The hyperfine ground state of a copper complex with 25 nuclei

A spin 1/2, S₁, has H = Σ A S₁·I (model values, MHz) with 1 × ⁶³Cu (I = 3/2, A = 24), 8 × ¹H (I = 1/2, A = 20), 4 × ³⁵Cl (I = 3/2, A = 12), 4 × ³⁵Cl (I = 3/2, A = 3) and 8 × ¹⁴N (I = 1, A = −1). Bound the lowest energy E₀.

Bounds are rounded outwards (lower ones down, upper ones up), term by term in the sums for δ. Errors come from the printed bounds.

E₀ is at least the sum of the minima of H's parts, and for spins a ≤ b a dot product lies between −a(b+1) and ab. Nucleus by nucleus, E₀ ≥ −24×(1/2)×(3/2 + 1) − 8×20×(1/2)×(1/2 + 1) − 4×12×(1/2)×(3/2 + 1) − 4×3×(1/2)×(3/2 + 1) − 8×1×(1/2)×1 = −229.

Call the groups' total spins S₂ to S₆. A star of bonds has no sign problem, so by Perron–Frobenius the ground state has each at its largest size, K = 3/2 for S₂, 8×1/2 = 4 for S₃, 4×3/2 = 6 for S₄, 4×3/2 = 6 for S₅ and 8×1 = 8 for S₆. Lieb–Mattis gives its total spin, S = |3/2 + 4 + 6 + 6 − 8 − 1/2| = 9. The collinear state gives E₀ ≤ −(1/2)×(24×3/2 + 20×4 + 12×6 + 3×6 + 1×8) = −107, and group by group E₀ ≥ −24×(1/2)×(3/2 + 1) − 20×(1/2)×(4 + 1) − 12×(1/2)×(6 + 1) − 3×(1/2)×(6 + 1) − 1×(1/2)×8 = −136.5.

Slice the couplings into nested layers, each with one coupling to a sum of spins S(…):
  4 S₁·S₂ ≥ −4×(1/2)×(3/2 + 1) = −5
  8 S₁·S(2,3) ≥ −8×(1/2)×(11/2 + 1) = −26
  9 S₁·S(2,3,4) ≥ −9×(1/2)×(23/2 + 1) = −56.25
  3 S₁·S(2,3,4,5) ≥ −3×(1/2)×(35/2 + 1) = −27.75
  −S₁·S₆ ≥ −1×(1/2)×8 = −4
So E₀ ≥ −119.

The negative couplings give at least −4, and the positive ones can be treated better. For spin 1/2 and A > 0 the ground state has every group up and the central spin down, mixed with single flip-flops. Its energy is −ΣAK/2 − δ, where the secular equation reads δ = Σ A²K/(2ΣAK + 2δ − A). Here 2ΣAK = 412 and A²K = 24²×3/2 = 864, 20²×4 = 1600, 12²×6 = 864, 3²×6 = 54. The right side falls with δ, so upper and lower bounds alternate, starting from half the largest A:
  δ ≤ 12 gives δ ≥ 864/412 + 1600/416 + 864/424 + 54/433 ≥ 2.097 + 3.846 + 2.037 + 0.124 = 8.104
  δ ≥ 8.104 gives δ ≤ 864/404.208 + 1600/408.208 + 864/416.208 + 54/425.208 ≤ 2.138 + 3.92 + 2.076 + 0.127 = 8.261
  δ ≤ 8.261 gives δ ≥ 864/404.522 + 1600/408.522 + 864/416.522 + 54/425.522 ≥ 2.1358 + 3.9165 + 2.0743 + 0.1269 = 8.2535
  δ ≥ 8.2535 gives δ ≤ 864/404.507 + 1600/408.507 + 864/416.507 + 54/425.507 ≤ 2.136 + 3.9168 + 2.0744 + 0.127 = 8.2542
So E₀ ≥ −4 − (412/4 + 8.2542) = −115.2542.

From above, couple spins of sizes a and b to c (a ⊗ b → c), step by step. In a coupled state Sᵢ acts as gᵢS(X) (projection theorem), with g = 1 at first. Joining X to Y adds the energy G times the product S(X)·S(Y), where G = Σ A gᵢgⱼ over the bonds between them:
  Align S(2,3,4) to 23/2: g = 3/23 for spin 3/2, 8/23 for spin 4 and 12/23 for spin 6.
  S₁ with S(2,3,4), 1/2 ⊗ 23/2 → 11: product (132 − 0.75 − 143.75)/2 = −6.25, G = 24×(3/23) + 20×(8/23) + 12×(12/23) = 376/23, energy −2350/23; g scales by (0.75 − 6.25)/132 = −1/24 and 25/24.
  S(1,2,3,4) with S₅, 11 ⊗ 6 → 17: product (306 − 132 − 42)/2 = 66, G = 3×(−1/24) = −0.125, energy −8.25; g scales by (132 + 66)/306 = 11/17 and 6/17.
  S(1…5) with S₆, 17 ⊗ 8 → 9: product (90 − 306 − 72)/2 = −144, G = −1×(−11/408) = 11/408, energy −66/17.
So E₀ ≤ −2350/23 − 8.25 − 66/17 < −114.30, with S = 9.

Diagonalizing 5701 states certifies −115.172 ≤ E₀ ≤ −115.171 MHz. Measured from the upper end, and relative to the 8.171 that it gains below the collinear state, the errors are 1393% for nuclei, 261% for groups, 47% for layers, 1.0% for δ and 11% for the coupled state. At total Sᶻ = 9, ⟨Sᶻ⟩ ≈ −0.439 for S₁, 1.412 for S₂, 3.774 for S₃, 5.688 for S₄, 5.760 for S₅ and −7.195 for S₆.